Do 4pπ and 5gπ cross in ClNa²⁷⁺?

An electron in ℝ³ has H = −½Δ − 17/r_A − 11/r_B in atomic units, with A and B fixed R apart. In ξ = (r_A+r_B)/R and η = (r_B−r_A)/R, the level 4pπ has axial angular momentum m = 1, 2 nodes in ξ and no node in η, and 5gπ has m = 1, no node in ξ and 3 nodes in η (the names are those of the united atom). Are their energies E(R) ever equal?

Bounds are rounded outwards (lower ones down, upper ones up). The column "apart by at least" and the percentage come from the printed bounds.

4pπ starts from charge 28's 4p as −49/2 + (9163/60)R². At large R, 4pπ becomes A's n = 4 parabolic state with n₁ = 2, n₂ = 0, at −289/32. There it is about −289/32 − 11/R + 132/(17R²).
5gπ starts from charge 28's 5g as −392/25 − 2.877R². 2pπ, 3dπ, 4fπ and 5gπ never cross, so at large R they end at −289/8 (n = 2 on A), −289/18 (n = 3 on A), −121/8 (n = 2 on B) and −289/32 (n = 4 on A), 5gπ with parabolic numbers n₁ = 0, n₂ = 2. There it is about −289/32 − 11/R − 132/(17R²).
These series put 4pπ lower at small R and 5gπ lower at large R.

With E = −2p²/R², 2r_Ar_B(H−E) is the sum of X = −∂(ξ²−1)∂ + 1/(ξ²−1) + p²(ξ²−1) − 28Rξ on ξ > 1 and Y = −∂(1−η²)∂ + 1/(1−η²) + p²(1−η²) − 6Rη on |η| < 1. 4pπ pairs X's third eigenvalue α with Y's lowest β, and 5gπ the lowest with the fourth. As α + β grows with p and vanishes at the level, a level is above a trial energy exactly when its α + β > 0 there. On Laguerre and Legendre series, X and Y are diagonal plus a sum of squares. Dropping the squares beyond a cut gives exact floors under α and β, and zeroing the coefficients beyond it gives ceilings.
At R = 0.5 and p = 1.5, 4pπ has α ≤ −3.8 and β ≤ 3.3, so α + β ≤ −0.5; 5gπ has α ≥ −20 and β ≥ 21, so α + β ≥ 1. So 4pπ < −2(1.5/0.5)² < 5gπ.
At R = 0.9 and p = 2.6, 4pπ has α ≥ −4 and β ≥ 5, so α + β ≥ 1; 5gπ has α ≤ −25 and β ≤ 24, so α + β ≤ −1. So 5gπ < −2(2.6/0.9)² < 4pπ.
Hence they cross between 0.5 and 0.9. At 0.9, cuts at N Laguerre and L Legendre terms give:
N | L | 5gπ | 4pπ | apart by at least | time
4 | 5 | [−20.9, −17.8] | [−16.0, −15.9] | 1.8 | 6 ms
4 | 7 | [−18.06, −18.02] | [−15.95, −15.92] | 2.07 | 6 ms

Bisecting [0.5, 0.9], with cuts that enclose each level to 1/30 of their difference before rounding:
R | 4pπ | 5gπ | lower | N, L (each the larger of the two levels')
0.7 | [−17.02, −17.00] | [−17.22, −17.20] | 5gπ | 5, 7
0.6 | [−17.69, −17.68] | [−16.81, −16.80] | 4pπ | 4, 7
0.65 | [−17.34, −17.32] | [−17.01, −16.99] | 4pπ | 4, 7
0.68 | [−17.135, −17.134] | [−17.121, −17.120] | 4pπ | 5, 8
0.69 | [−17.074, −17.070] | [−17.163, −17.162] | 5gπ | 5, 8
0.685 | [−17.103, −17.102] | [−17.142, −17.141] | 5gπ | 5, 8
0.682 | [−17.1222, −17.1219] | [−17.1289, −17.1287] | 5gπ | 5, 8
A crossing lies in [0.68, 0.682], a range of 0.29%. The product RE falls as R grows, by the virial theorem, so the energy there is between 0.682×(−17.122)/0.68 ≥ −17.173 and 0.68×(−17.134)/0.682 ≤ −17.083, using long cuts for 4pπ's floor at 0.682 and its ceiling at 0.68.

There, uncertified, 4pπ has kinetic energy 12.8, ⟨ξ⟩ = 2.32 and ⟨η⟩ = 0.44 in its eigenfunctions of X and Y, and 5gπ has 20.0, 2.22 and −0.04, so the slopes differ by 7.2/0.680 ≈ 11. Both have m = 1, yet the non-crossing rule fails, because α is a further conserved quantity: about −4.03 for 4pπ and −22.2 for 5gπ.

Since RE falls, on a stretch [x, y] the difference 4pπ − 5gπ is at least (y × 4pπ's floor at y − x × 5gπ's ceiling at x)/y:
on [1.16, 1.5], (1.16×18.7 − 1.5×14)/1.5 ≥ 0.461;
on [0.99, 1.16], (0.99×18.3 − 1.16×15)/1.16 ≥ 0.618;
on [0.9, 0.99], (0.9×18 − 0.99×15.6)/0.99 ≥ 0.763.
That excludes a crossing from 0.9 to 1.5.